Whole electrons as constraints: IF⁺ as its bond stretches, (9e, 6o)

The bond length is set to r = 1.88, 3.8, 4.7 and 6 Å. At each point H is the Coulomb Hamiltonian of 9 electrons in the 6 active orbitals of a ²A₂ CASSCF/def2-SVP (core potential on I) solution, with 12 inner orbitals (7 a₁, 1 a₂, 2 b₁, 2 b₂) kept full. The orbitals are instead those of ²B₂ at 1.88 Å. This finite model is defined by its integrals in double precision, and its lower bounds say nothing about the continuum.

The active orbitals are rotated to diagonalize their Löwdin population on one side of the bond, A (I), assigned to A if that exceeds ½, and made natural within each side. At 6 Å, A has orbitals 1, 2 and 3 of these (C2v labels):
1 (b₁): I 5pπ
2 (a₁): I 5pσ
3 (b₂): I 5pπ
4 (b₂): F 2pπ
5 (a₁): F 2pσ
6 (b₁): F 2pπ

E(r) is H's lowest doublet eigenvalue, in millihartree (mEh) from −395.617 hartree, and the stretching energy is E(6 Å) − E(1.88 Å). Do the density-matrix lower bounds share out fractions of an electron, and what does it buy to forbid that?

Energy bounds are rounded outwards (lower ones down, upper ones up). The gaps and percentages that follow come from the printed numbers, and are rounded up where marked ≤.

⟨H⟩ is linear in the one- and two-electron density matrices (the moments), so its minimum under conditions that every state obeys is a lower bound, here certified in interval arithmetic. The minimizing moments are called the optimum. With annihilators a, occupations n = a†a and their total N, ⟨B†B⟩ ≥ 0 for any linear combination B of monomials aa (D), a†a† (Q) or a†a (G). For aaa (T1) or a†aa (T2), the three-electron terms cancel in ⟨B†B + BB†⟩ ≥ 0. With S_z = S = 1/2, the sum rules are ⟨X(N↑ − 5)⟩ = ⟨X(N↓ − 4)⟩ = ⟨XS₊⟩ = 0 for X = 1 or a†a.

A count K, meaning a sum of occupations with integer coefficients, has integer eigenvalues, so ⟨(K − j)(K − j − 1)⟩ ≥ 0 for every whole j. This cut is linear in the moments. It says that if ⟨K⟩ has the fractional part f, then K's variance is at least f(1 − f), where G only asks for 0.

Full CI gives a numerically exact trial state Ψ, and a stretching energy of 42.981 mEh. Each lower bound below is followed by its gap to the trial energy, as a share of that. N_A counts the active electrons on A, and is listed by its mean and variance (rounded and uncertified). A ! marks a variance that no state could have.
r | E ≤ | N_A in Ψ | E ≥ by DQG | its N_A | E ≥ by DQG+T1+T2 | its N_A
1.88 Å | −0.042 | 3.779, 0.331 | −0.566 (1.2%) | 3.783, 0.331 | −0.043 (≤ 0.0024%) | 3.779, 0.331
3.8 Å | 41.462 | 4.001, 0.001 | 39.811 (3.8%) | 4.079, 0.001 ! | 40.794 (1.6%) | 4.066, 0.003 !
4.7 Å | 42.560 | 4.000, 0.000 | 38.20 (10%) | 4.113, 0.001 ! | 39.27 (7.7%) | 4.115, 0.002 !
6 Å | 42.939 | 4.000, 0.000 | 35.77 (17%) | 4.135, 0.000 ! | 36.73 (14%) | 4.144, 0.001 !
So at 6 Å, DQG and DQG+T1+T2 share the charge between the sides as no state or mixture of states could.

At 6 Å, Ψ has the leading weights |211221⟩ 1.00 (digits are occupations), and the mean occupations 2.00, 1.00, 1.00, 2.00, 2.00, 1.00. The DQG optimum has 2.00, 1.07, 1.07, 1.48, 2.00, 1.39. A search over coefficients 0 and ±1 now adds, one at a time, cuts that are violated by over 0.001 (n with no arrow counts both spins). Each line describes the optimum under the cuts above it, only the first few are shown, and a sum marked ≈ was taken before rounding.

From DQG, where E ≥ 35.77:
K = N_A = n₁ + n₂ + n₃ has the mean 2.000 + 1.069 + 1.066 ≈ 4.135 and, from its terms' variances and covariances, the variance 0.000 + 0.064 + 0.062 + 2(0.000 + 0.000 − 0.063) ≈ 0.000, below 0.135×0.865 = 0.117 (in Ψ, 4.000 and 0.000). Imposing ⟨(K − 4)(K − 5)⟩ ≥ 0 gives E ≥ 42.938, with 99.99% of the gap closed.

From DQG+T1+T2, where E ≥ 36.73:
K = N_A = n₁ + n₂ + n₃ has the mean 4.144 and the variance 0.001, below 0.144×0.856 = 0.123 (in Ψ, 4.000 and 0.000). Imposing ⟨(K − 4)(K − 5)⟩ ≥ 0 gives E ≥ 42.938, with 99.98% of the gap closed.

At 3.8 Å, the orbitals are 1 [I 5pπ, b₁], 2 [I 5pσ, a₁], 3 [I 5pπ, b₂], 4 [F 2pπ, b₂], 5 [F 2pσ, a₁] and 6 [F 2pπ, b₁], with the first 3 on A. Ψ has the leading weights |211221⟩ 0.998, |221211⟩ 0.00071, |121212⟩ 0.00069, and the mean occupations 2.00, 1.00, 1.00, 2.00, 2.00, 1.00. The DQG optimum has 2.00, 1.04, 1.04, 1.61, 2.00, 1.32.

From DQG, where E ≥ 39.811:
K = N_A = n₁ + n₂ + n₃ has the mean 1.996 + 1.044 + 1.039 ≈ 4.079 and, from its terms' variances and covariances, the variance 0.004 + 0.042 + 0.038 + 2(−0.003 − 0.002 − 0.037) ≈ 0.001, below 0.079×0.921 = 0.073 (in Ψ, 4.001 and 0.001). Imposing ⟨(K − 4)(K − 5)⟩ ≥ 0 gives E ≥ 41.459, with 99.8% of the gap closed.

From DQG+T1+T2, where E ≥ 40.794:
K = N_A = n₁ + n₂ + n₃ has the mean 4.066 and the variance 0.003, below 0.066×0.934 = 0.062 (in Ψ, 4.001 and 0.001). Imposing ⟨(K − 4)(K − 5)⟩ ≥ 0 gives E ≥ 41.461, with 99.9% of the gap closed.

The lower bounds after a few rounds of such cuts, with the share of each gap that the cut for N_A alone closes, and that all of them close (– if the search found none violated by over 0.001, or there was no gap):
r | DQG and cuts | N_A alone | all cuts | DQG+T1+T2 and cuts | N_A alone | all cuts
1.88 Å | −0.566 (1.2%) | – | – | −0.043 (≤ 0.0024%) | – | –
3.8 Å | 41.459 (0.0070%) | 99.8% (E ≥ 41.459) | 99.8% | 41.461 (≤ 0.0024%) | 99.9% (E ≥ 41.461) | 99.9%
4.7 Å | 42.559 (≤ 0.0024%) | 99.98% (E ≥ 42.559) | 99.98% | 42.559 (≤ 0.0024%) | 99.97% (E ≥ 42.559) | 99.97%
6 Å | 42.938 (≤ 0.0024%) | 99.99% (E ≥ 42.938) | 99.99% | 42.938 (≤ 0.0024%) | 99.98% (E ≥ 42.938) | 99.98%

At 6 Å, DQG with cuts (0.8 s, the whole search included) is tighter than DQG+T1+T2 without (1.9 s). In this orbital space the stretching energy is at least 35.77 − (−0.042) = 35.812 mEh by DQG, and at least 42.938 − (−0.042) = 42.98 by DQG+T1+T2 and cuts.